Which operators carry a lower bound: one C–N π bond and one C–O σ bond of N-methylformamide with its C3–O bond stretched to 1.60 Å

N-methylformamide (C₂H₅NO, SMILES CNC=O, with its heavy atoms numbered from the left), with its C3–O bond stretched from 1.21 to 1.60 Å. Bond lengths in Å: N–C3 1.34. We keep 4 electrons in 4 localized RHF/6-31G orbitals, and freeze the other 28. Filled in the mean field: 1 = π(N–C3), 2 = σ(C3–O). Empty: 3 = σ*(C3–O), 4 = π*(N–C3).

Let a_p and b_p remove an up and a down electron from orbital p, and E_pq = a_p†a_q + b_p†b_q. Then H = Σ h_pq E_pq + ½ Σ (pq|rs) (E_pq E_rs − δ_qr E_ps) is defined by these rounded integrals, with h_pq = h_qp and (pq|rs) = (qp|rs) = (rs|pq). Any others are set to zero. That can drop small repulsion integrals, apart from their mean field, which we add to h. With that and the rounding, this H is only a model of the active space. Energies are in millihartree.
h11 = −1692, h22 = −1948, h33 = −1227, h44 = −1464, h14 = 46, h23 = −122
(11|11) = 570, (11|22) = 301, (11|33) = 284, (11|44) = 420, (22|22) = 660, (22|33) = 626, (22|44) = 459, (33|33) = 667, (33|44) = 437, (44|44) = 515
(12|12) = 6, (13|13) = 4, (14|14) = 99, (23|23) = 185, (24|24) = 30, (34|34) = 27
(11|14) = 99, (11|23) = 62, (22|14) = −79, (22|23) = 2, (33|14) = −70, (33|23) = −77, (44|14) = −46, (44|23) = 84
(12|13) = 5, (12|24) = −13, (12|34) = −11, (13|24) = −10, (13|34) = −10, (14|23) = −23, (24|34) = 23

E₀ is the lowest energy of this finite-basis H for 4 electrons with total spin 0. ⟨H⟩ is linear in the moments γ_pq = ⟨E_pq⟩ and Γ(pq|rs) = ⟨E_pq E_rs⟩ − δ_qr γ_ps, the spin-free one- and two-electron reduced density matrices (RDMs). As H is real, we can take the state to be real, with γ_pq = γ_qp and Γ(pq|rs) = Γ(rs|pq) = Γ(qp|sr). Minimizing ⟨H⟩ over all values of the moments that meet a chosen set of necessary conditions is a semidefinite program, and gives a lower bound (the variational 2-RDM method, or bootstrap).

Our operators are the excitations E_pq, the triplet excitations M_pq = √6 b_p†a_q, the singlet pairs S_pq = b_q a_p + b_p a_q, the triplet pairs T_pq = √6 a_q a_p, the hole pairs S† and T†, and c_p = √2 a_p and c†. The square roots only clear fractions. Averaging a state over all directions of its spin leaves γ and Γ unchanged, so we always do so, for trial states too. Then γ and Γ determine the averages of our operators' products. Normal ordering gives
⟨E_pq†E_rs⟩ = δ_pr γ_qs + Γ(qp|rs)
⟨M_pq†M_rs⟩ = 3δ_pr γ_qs − Γ(qp|rs) − 2Γ(qs|rp)
⟨S_pq†S_rs⟩ = Γ(pr|qs) + Γ(ps|qr)
⟨T_pq†T_rs⟩ = Γ(pr|qs) − Γ(ps|qr)
For holes, add 2δ_pq w_rs + 2δ_rs w_pq − δ_ps w_rq − δ_rq w_ps to each Γ(pq|rs), where w = δ − γ.

The N-representability conditions that we impose are:
- Sum rules, two for the number of electrons and one for the total spin: R = Σ γ_pp − 4, R_pq = Σ_r Γ(pq|rr) − 3γ_pq and V_pq = Σ_r Γ(pr|rq) are zero.
- Box bounds: 0 ≤ γ_pp ≤ 2, 0 ≤ Γ(pp|qq) ≤ 4, and any other γ is within ±1 and Γ within ±2.
- ⟨A†A⟩ ≥ 0 for each single operator A above.
- The square O†O has ⟨O†O⟩ ≥ 0 for every real combination O of the operators in a chosen basis, so that their moment matrix ⟨A†B⟩ is positive semidefinite. It has a block for each type of operator, and the constant 1 counts as type E. Complete blocks give the P (S, T), Q (S†, T†) and G (E, M) conditions.

This H is small enough to diagonalize, so we do that first. To make a trial state, we take the main kets of the exact lowest state, and optimize and round their amplitudes. This trial state, which we don't normalize, gives an upper bound. In its kets, pq creates the singlet pair a_p†b_q† + a_q†b_p†, and pp creates a_p†b_p†.
ψ = 100|11 22⟩ − 13|11 33⟩ − 11|22 44⟩ − 3|14 22⟩ − 2|11 44⟩ − 2|12 34⟩ + |33 44⟩
Its energy is U ≈ −4894.681, and its correlation energy, counted from its first ket, is 37. The orbitals hold 1.97, 1.96, 0.03 and 0.03 electrons, each rounded separately. By the gap we mean U minus the lower bound, and by a gain or loss a rise or fall of the lower bound. We also use E₀ to judge our progress and decide when to stop.

We start with all 73 operators in the basis. The bound is then −4896.746, and the gap is 2.065. Adding the T1 and T2 conditions as well, ⟨O†O + OO†⟩ ≥ 0 for every cubic O, would leave 0.543. The question is which of our operators the bound needs, if we let the gap grow to a limit of about 10. Choices are made before rounding, and ties or very near ties are broken arbitrarily. Gains, losses and computed bounds follow from the rounded gaps, so a very small gain or loss shows as zero. Moments, matrix entries, weights and other diagnostics are each rounded from unrounded values, so they can disagree in the last digits, or show as zero when small. Numbers are computed in floating point unless they are called proved. Proved bounds are rounded outwards, and the windows between them come from the printed numbers, as do percentages. By the minimizer we mean the optimal moments, taken near their analytic centre if they aren't unique.

Leaving aside the smallest blocks:
block | operators | gap without it | gap with no other block
E | 17 | 19.47 | 42.7
M | 16 | 4.98 | 46.9
S | 10 | 2.963 | 255.7
S† | 10 | 3.49 | 282.6
T | 6 | 2.065 | 3129
T† | 6 | 2.065 | 3129

The dual solution is a certificate: it writes ⟨H⟩ as the bound plus nonnegative terms, such as weighted squares. A term's slack is its value in ψ, so the slacks add up to the gap and show where the bound, or ψ, falls short. In a tight certificate, an operator's square can therefore have a large weight only if the operator nearly annihilates ψ. A certificate's split into squares isn't unique, so squares that we quote in different places can come from different splits.

These are some of the certificate's main squares:
weight | operator | slack
261 | E23 − 0.21 E33 − 0.17 E22 + 0.36 + … | 0.26
133 | S22† + 0.13 S33† + 0.07 S23† + 0.06 S11† + … | 0.09
122 | E14 − 0.87 E22 − 0.86 E33 + 1.82 + … | 0.20
69 | M14 − 0.16 M33 − 0.15 M11 − 0.11 M41 + … | 0.05
49 | S33 + 0.36 S44 − 0.33 S14 + 0.14 S22 + … | 0.09
The sum E22 + E33 counts the electrons in σ(C3–O) and σ*(C3–O) together, and that number fluctuates much less than its parts: its variance is 0.0015 in ψ, against 0.066 for E33 alone.
To see why S22† and S33† go together, note that S22†|11 33⟩ = S33†|11 22⟩. These kets have amplitudes −13 and 100 in ψ, so they cancel in S22† + 0.13 S33†. Its square averages to 0.0018 in ψ, against 0.067 for S22† alone.
The sum E22 + E33 counts the electrons in σ(C3–O) and σ*(C3–O) together, and that number fluctuates much less than its parts: its variance is 0.0015 in ψ, against 0.068 for E22 alone.

Losses from leaving out sum rules instead: the R_pp → 0.000; the other R_pq → 0.000; the spin rules → 0.014; all but R → 0.600.

We first remove the whole of blocks T, c and c†, which leaves a gap of 2.065. We then try removing each operator in turn, and drop E11, M12, M13, M21, M22, M24, M31, M34, M42, M43, S12, S13, S24, S34, S13†, S23†, S24†, T12†, T13†, T24† and T34†, which add little. That leaves a gap of 2.087. From here we remove one operator at a time. Removing an operator is like adding an infinite ε to its diagonal entry in the moment matrix. As ε grows, the bound falls at the rate Z, the operator's diagonal entry in the certificate's Gram matrix. But Z shrinks as other operators take over, at first over the range r = −Z/(dZ/dε). So Zr is a rough guide to the loss. It is usually too low, and far too low if the others can't take over fully. One extra solve gives Z and r for every operator, from the interior-point solver's Hessian on the central path at a barrier weight of gap/200. The first time, we try every removal by solving again. After that we try the four with the least Zr, five at random, and those that lost least when last tried. We take the one that loses least, and the tables show it with a random sample of the others that we tried.

Next we remove these, with the gap after each: E24 → 2.105; E13 → 2.124.

With 36 operators left, the gap is 2.124. We try 15 removals, and show 7.
operator | Z | r | Zr | loss
E12 | 19 | 0.011 | 0.21 | 0.336
E42 | 0.052 | 0.94 | 0.049 | 0.065
E44 | 2.0 | 0.043 | 0.086 | 17.44
M11 | 20 | 0.0041 | 0.082 | 0.147
S12† | 44 | 0.011 | 0.48 | 0.252
S34† | 0.13 | 1.0 | 0.13 | 0.252
T14† | 54 | 0.00084 | 0.045 | 0.391
We remove E42, which moves an electron from σ(C3–O) to π*(N–C3).

With 35 operators left, the gap is 2.189. We try 11 removals, and show 6.
operator | Z | r | Zr | loss
E22 | 77 | 0.0023 | 0.18 | 0.150
E31 | 0.074 | 1.0 | 0.074 | 0.099
E43 | 11 | 0.015 | 0.17 | 0.287
M11 | 20 | 0.0042 | 0.084 | 0.148
S22 | 0.88 | 0.20 | 0.18 | 0.98
T14† | 53 | 0.00083 | 0.044 | 0.370
We remove E31, which moves an electron from π(N–C3) to σ*(C3–O).

With 34 operators left, the gap is 2.288. We try 11 removals, and show 8.
operator | Z | r | Zr | loss
1 | 384 | 0.00065 | 0.25 | 0.178
E22 | 89 | 0.0027 | 0.24 | 0.174
E44 | 2.3 | 0.039 | 0.090 | 52.0
M11 | 21 | 0.0043 | 0.090 | 0.164
S11 | 0.35 | 0.10 | 0.035 | 20.00
S44 | 29 | 0.0017 | 0.049 | 92.9
S33† | 2.1 | 0.23 | 0.48 | 0.433
T23† | 9.0 | 0.0035 | 0.032 | 0.366
We remove M11, which flips the spin in π(N–C3). That makes E22 matter more: its loss rises from 0.174 to 19.25.
The new minimizer has Γ(44|44) = 0.0276 (0.0244 in ψ) and Γ(14|41) = 0.005 (0.000 in ψ; coefficient 99 in ⟨H⟩, counting every term with this moment). For A = M44, B = M11 and C = M41,
⟨A†A⟩ = 3γ44 − 3Γ(44|44) = 0.0106
⟨A†B⟩ = −Γ(11|44) − 2Γ(14|41) = −0.0139, ⟨B†B⟩ = 3γ11 − 3Γ(11|11) = 0.0156
⟨A†C⟩ = 3γ14 − 3Γ(14|44) = −0.245, ⟨B†C⟩ = −3Γ(11|14) = 0.25, ⟨C†C⟩ = 3γ11 − 2Γ(11|44) − Γ(14|41) = 5.89
So O = A + 0.5B + 0.02C has ⟨O†O⟩ = −0.0018, against 0.0060 in ψ.

With 33 operators left, the gap is 2.452. We try 13 removals, and show 8.
operator | Z | r | Zr | loss
1 | 329 | 0.00043 | 0.14 | 20.77
E21 | 12 | 0.015 | 0.18 | 0.269
E22 | 76 | 0.0018 | 0.14 | 19.25
E33 | 75 | 0.0019 | 0.14 | 1.18
M14 | 29 | 0.0013 | 0.038 | 0.68
S12† | 40 | 0.011 | 0.44 | 0.229
S44† | 1.0 | 0.53 | 0.53 | 1.66
T14† | 44 | 0.00076 | 0.033 | 0.359
We remove S12†, which puts a singlet pair into π(N–C3) and σ(C3–O).
The new minimizer has this moment matrix. For A = S12† and B = S34†,
⟨A†A⟩ = 2 − γ11 − γ22 + Γ(11|22) + Γ(12|21) = 0.0012
⟨A†B⟩ = Γ(13|24) + Γ(14|23) = 0.121, ⟨B†B⟩ = 2 − γ33 − γ44 + Γ(33|44) + Γ(34|43) = 1.93
So O = A − 0.06B has ⟨O†O⟩ = −0.0064, against 0.00089 in ψ.

Next we remove S34†, which leaves a gap of 2.681.

With 31 operators left, the gap is 2.681. We try 10 removals, and show 6.
operator | Z | r | Zr | loss
E21 | 13 | 0.016 | 0.21 | 0.302
E34 | 16 | 0.014 | 0.22 | 0.32
M14 | 35 | 0.0015 | 0.053 | 0.53
M44 | 47 | 0.0073 | 0.34 | 71.7
S23 | 135 | 0.0049 | 0.66 | 113.0
S33† | 1.1 | 0.14 | 0.15 | 0.278
We remove S33†, which puts a singlet pair into σ*(C3–O).
The new minimizer has Γ(24|24) = −0.09 (−0.04 in ψ; coefficient 30 in ⟨H⟩) and Γ(12|42) = 0.005 (−0.001 in ψ; coefficient −26 in ⟨H⟩). For A = S22†, B = S14†, C = S33† and D = S44†,
⟨A†A⟩ = 4 − 4γ22 + 2Γ(22|22) = 0.076
⟨A†B⟩ = 2Γ(12|42) = 0.009, ⟨B†B⟩ = 2 − γ11 − γ44 + Γ(11|44) + Γ(14|41) = 0.010
⟨A†C⟩ = 2Γ(23|23) = −0.528, ⟨B†C⟩ = 2Γ(13|43) = 0.000, ⟨C†C⟩ = 4 − 4γ33 + 2Γ(33|33) = 3.92
⟨A†D⟩ = 2Γ(24|24) = −0.171, ⟨B†D⟩ = −2γ14 + 2Γ(14|44) = 0.16, ⟨C†D⟩ = 2Γ(34|34) = 0.02, ⟨D†D⟩ = 4 − 4γ44 + 2Γ(44|44) = 3.93
So O = A − 0.8B + 0.13C + 0.1D has ⟨O†O⟩ = −0.023, against 0.014 in ψ.

With 30 operators left, the gap is 2.959. We try 12 removals, and show 9.
operator | Z | r | Zr | loss
E12 | 12 | 0.015 | 0.18 | 0.25
E21 | 11 | 0.017 | 0.19 | 0.23
E34 | 16 | 0.016 | 0.26 | 0.36
E44 | 1.8 | 0.043 | 0.077 | 51.9
M14 | 5.0 | 0.0053 | 0.027 | 0.63
M33 | 8.8 | 0.0063 | 0.055 | 11.69
S14 | 13 | 0.0089 | 0.12 | 40.9
S22 | 0.69 | 0.82 | 0.57 | 5.80
T14† | 38 | 0.0012 | 0.046 | 0.38
We remove E21, which moves an electron from π(N–C3) to σ(C3–O).
The new minimizer has Γ(12|34) = 0.032 (0.019 in ψ; coefficient −22 in ⟨H⟩) and Γ(34|34) = 0.014 (0.005 in ψ; coefficient 27 in ⟨H⟩). For A = E34, B = E43, C = E12 and D = E21,
⟨A†A⟩ = γ44 + Γ(34|43) = 0.032
⟨A†B⟩ = Γ(34|34) = 0.0138, ⟨B†B⟩ = γ33 + Γ(34|43) = 0.037
⟨A†C⟩ = Γ(12|43) = 0.0013, ⟨B†C⟩ = Γ(12|34) = 0.0322, ⟨C†C⟩ = γ22 + Γ(12|21) = 0.032
⟨A†D⟩ = Γ(12|34) = 0.032, ⟨B†D⟩ = Γ(12|43) = 0.001, ⟨C†D⟩ = Γ(12|12) = 0.006, ⟨D†D⟩ = γ11 + Γ(12|21) = 0.038
So O = A − B + 0.9C − 0.8D has ⟨O†O⟩ = −0.022, against 0.037 in ψ.

With 29 operators left, the gap is 3.19. We try 11 removals, and show 6.
operator | Z | r | Zr | loss
1 | 592 | 0.0021 | 1.2 | 22.25
E34 | 4.0 | 0.025 | 0.10 | 0.14
S14 | 9.0 | 0.0082 | 0.074 | 41.2
S22 | 0.69 | 0.92 | 0.63 | 6.93
S11† | 102 | 0.042 | 4.3 | 3.62
T14† | 30 | 0.00094 | 0.028 | 0.18
We remove E34, which moves an electron from π*(N–C3) to σ*(C3–O).
The new minimizer has Γ(12|34) = 0.035 (0.019 in ψ; coefficient −22 in ⟨H⟩) and Γ(34|34) = 0.019 (0.005 in ψ; coefficient 27 in ⟨H⟩). For A = E43, B = E12 and C = E34,
⟨A†A⟩ = γ33 + Γ(34|43) = 0.038
⟨A†B⟩ = Γ(12|34) = 0.0348, ⟨B†B⟩ = γ22 + Γ(12|21) = 0.032
⟨A†C⟩ = Γ(34|34) = 0.019, ⟨B†C⟩ = Γ(12|43) = 0.001, ⟨C†C⟩ = γ44 + Γ(34|43) = 0.032
So O = A − 0.9B − 0.5C has ⟨O†O⟩ = −0.0088, against 0.029 in ψ.

With 28 operators left, the gap is 3.33. We try 10 removals, and show 8.
operator | Z | r | Zr | loss
E12 | 21 | 0.023 | 0.48 | 0.18
E33 | 141 | 0.0093 | 1.3 | 2.56
M14 | 5.3 | 0.0056 | 0.030 | 0.57
S14 | 6.1 | 0.0073 | 0.045 | 124.0
S11† | 101 | 0.045 | 4.5 | 3.50
S14† | 67 | 0.010 | 0.67 | 1.21
S22† | 1.5 | 0.13 | 0.20 | 5.34
T23† | 6.2 | 0.0030 | 0.019 | 4.00
We remove E12, which moves an electron from σ(C3–O) to π(N–C3).
The new minimizer has Γ(12|34) = 0.041 (0.019 in ψ; coefficient −22 in ⟨H⟩), Γ(34|43) = −0.028 (0.001 in ψ; coefficient 27 in ⟨H⟩), Γ(12|21) = −1.956 (−1.936 in ψ; coefficient 6 in ⟨H⟩), γ22 = 1.960 and γ33 = 0.04. For O = E12 − 0.9 E43,
⟨O†O⟩ = [γ22 + Γ(12|21)] + 0.81[γ33 + Γ(34|43)] − 1.8Γ(12|34) = 0.004 + 0.010 − 0.074 = −0.060, against 0.024 in ψ.

Next we remove E43, which leaves a gap of 3.51.

With 26 operators left, the gap is 3.51. We try 11 removals, and show 7.
operator | Z | r | Zr | loss
E33 | 170 | 0.011 | 1.9 | 2.65
M23 | 135 | 0.043 | 5.8 | 55.8
M32 | 2.3 | 2.0 | 4.6 | 8.19
S14 | 6.9 | 0.0063 | 0.043 | 123.9
S22 | 0.81 | 1.1 | 0.89 | 6.75
S33 | 14 | 0.0086 | 0.12 | 102.3
S44† | 0.70 | 0.94 | 0.66 | 0.98
We remove S44†, which puts a singlet pair into π*(N–C3). That makes the constant matter more: its loss rises from 21.93 to 29.2.
The new minimizer has Γ(12|12) = −0.029 (0.004 in ψ; coefficient 6 in ⟨H⟩), Γ(24|24) = −0.16 (−0.04 in ψ; coefficient 30 in ⟨H⟩), Γ(11|11) = 1.945 (1.970 in ψ), γ11 = 1.962, γ22 = 1.959, γ44 = 0.04, Γ(14|14) = −0.22, Γ(22|22) = 1.959 and Γ(44|44) = 0.04. For O = S11† + 0.7 S22† + 0.2 S44†,
⟨O†O⟩ = [4 − 4γ11 + 2Γ(11|11)] + 0.49[4 − 4γ22 + 2Γ(22|22)] + 0.04[4 − 4γ44 + 2Γ(44|44)] + 2.8Γ(12|12) + 0.8Γ(14|14) + 0.56Γ(24|24) = 0.042 + 0.040 + 0.157 − 0.081 − 0.176 − 0.090 = −0.108, against 0.056 in ψ.

With 25 operators left, the gap is 4.49. We try 11 removals, and show 7.
operator | Z | r | Zr | loss
E33 | 269 | 0.032 | 8.6 | 9.87
M33 | 6.5 | 0.015 | 0.10 | 11.79
S14 | 4.5 | 0.027 | 0.12 | 124.0
S23 | 91 | 0.0049 | 0.45 | 196.0
S14† | 45 | 0.0078 | 0.35 | 0.76
S22† | 2.9 | 0.14 | 0.41 | 4.23
T23† | 1.8 | 0.013 | 0.023 | 4.00
We remove S14†, which puts a singlet pair into π(N–C3) and π*(N–C3). That makes the constant matter more: its loss rises from 29.2 to 214.1.
The new minimizer has Γ(12|42) = 0.094 (0.00 in ψ; coefficient −26 in ⟨H⟩), γ11 = 1.96, γ22 = 1.958, γ44 = 0.05, Γ(11|44) = 0.02, Γ(14|41) = 0.01 and Γ(22|22) = 1.96. For O = S14† − 0.9 S22†,
⟨O†O⟩ = [2 − γ11 − γ44 + Γ(11|44) + Γ(14|41)] + 0.81[4 − 4γ22 + 2Γ(22|22)] − 3.6Γ(12|42) = 0.02 + 0.07 − 0.34 = −0.25, against 0.063 in ψ.

With 24 operators left, the gap is 5.25. We try 8 removals.
operator | Z | r | Zr | loss
M23 | 119 | 0.056 | 6.7 | 59.1
M33 | 8.3 | 0.015 | 0.12 | 11.82
M44 | 47 | 0.11 | 5.2 | 72.4
S22 | 1.4 | 1.5 | 2.1 | 108.7
S11† | 1.5 | 0.065 | 0.10 | 3.51
S22† | 0.68 | 0.14 | 0.10 | 3.51
T14† | 24 | 0.0016 | 0.038 | 4.00
T23† | 1.4 | 0.019 | 0.027 | 4.00
We remove S11†, which puts a singlet pair into π(N–C3).
The new minimizer has Γ(12|12) = −1.83 (0.00 in ψ; coefficient 6 in ⟨H⟩), γ11 = 1.97, γ22 = 1.96, Γ(11|11) = 1.96 and Γ(22|22) = 1.96. For O = S11† + S22†,
⟨O†O⟩ = [4 − 4γ11 + 2Γ(11|11)] + [4 − 4γ22 + 2Γ(22|22)] + 4Γ(12|12) = 0.04 + 0.08 − 7.32 = −7.20, against 0.13 in ψ.

Next we remove S22†, which leaves a gap of 8.76.

Every removal that we try now would take the gap past our limit, so we stop. A check of all the removals shows that the cheapest, of T14†, would raise it to 12.76. We end with these 22 operators, for which the bound is −4903.44 and the gap is 8.76:
Block E: 1, E14, E22, E23, E32, E33, E41, E44
Block M: M14, M23, M32, M33, M41, M44
Block S: all but S12, S13, S24 and S34
Block T†: T14†, T23†

Losses don't add. Two operators that can stand in for each other lose more together than the sum, and two that need each other lose less. We try a random 40 of the 132 pairs that share an orbital or a block. These are the three that lose most relative to the sum, the two that lose least, and three more at random:
A | B | without A | without B | without both
1 | E22 | 230.3 | 332 | 348
E23 | E32 | 66.5 | 8.42 | 216.6
E32 | E41 | 8.42 | 5.58 | 77.2
E33 | E41 | 344 | 5.58 | 347
E41 | E44 | 5.58 | 55.3 | 72.0
M14 | M41 | 51.5 | 7.01 | 97.8
M44 | S14 | 73.0 | 174.1 | 250.4
T14† | T23† | 4.00 | 4.00 | 4.00

For comparison, a greedy search upwards from an empty basis picks these, with the gap after each: M11 and M14 → 2431; M23 and M44 → 1571; M32 → 1195; M22 → 973; M41 → 859; S11† and S14† → 682; S22†, S23† and S44† → 346; S33† → 277.8; T12, T13, T24 and T34 → 77.3; M34 and M43 → 41.9; M12 → 32.8; M24 → 27.33; M31 → 20.64.

For a proof in whole numbers, we take the conditions that we chose, and leave out operators or split blocks wherever that loses little. We then search for whole numbers near their sum-of-squares certificate for 10⟨H⟩, by lattice reduction and simulated annealing, having found nothing good enough for 2⟨H⟩ or 4⟨H⟩. Each Gram matrix Z below is given by its lower triangle. It is positive semidefinite, since in Gaussian elimination every pivot is positive, and so Σ Z_AB ⟨A†B⟩ ≥ 0.

1: 12915
E23: 1229 3331
E22: −6239 −595 3014
E33: −6084 −687 2939 2875
E14: 3865 −155 −1867 −1801 1250
E44: −1421 102 686 664 −465 181
E32: 39 442 −19 −33 −59 28 60
E41: 350 −121 −169 −160 130 −50 −20 17
Pivots: 12915, 3214, 0.05, 5.1, 7.4, 3.1, 0.04, 0.002

M23: 1054
M14: 61 911
M44: −107 128 541
M33: 0 −16 3 50
M32: −133 24 17 0 18
M41: 26 −73 11 1 −6 8
Pivots: 1054, 907, 510, 50, 0.10, 0.02

S23: 711
S44: 115 373
S14: −105 −322 295
S33: −360 67 −50 275
S22: −18 75 −65 42 19
S11: 25 73 −63 10 15 15
Pivots: 711, 354, 17, 47, 0.75, 0.03

T14†: 925
T23†: −5 248
Pivots: 925, 248

Sum rules: −7271 R + 2305 R11 + 2492 R14 + 705 R22 + 1240 R23 + 535 R33 + 2513 R44 + 515 V11 − 260 V14 − 457 V22 + 100 V23 − 475 V33 + 757 V44
Subtract the averages of all these from 10⟨H⟩. For example, these coefficients of 10⟨H⟩ split as follows:
γ14: 920 = 8330 (E) + 66 (M) − 7476 (sum rules)
Γ(11|14): 1980 = −252 (S) + 2232 (sum rules)
Γ(12|21): 60 = 58 (sum rules) + 2 (remainder)
Γ(14|14): 990 = 260 (E) + 438 (M) + 292 (S)
Γ(14|22): −1580 = −4072 (E) + 2492 (sum rules)
Γ(14|23): −460 = −360 (E) − 100 (M)
Γ(23|23): 1850 = 884 (E) + 798 (M) + 168 (S)
The remainder is −49037 + 2Γ(12|21) + 327Γ(22|33) + 2Γ(34|34) + Γ(44|44), which by the box bounds is at least −49045.
So E₀ ≥ −49045/10. The computed bound was −4903.44, so this shorter proof gives up 1.06.

With the trial state, we have proved −4904.50 ≤ E₀ ≤ −4894.68, a window of 9.82, or 27% of ψ's correlation energy. Our earlier diagonalization gave E₀ ≈ −4895.22, so the lower bound is off by 9.28 and the upper by 0.54.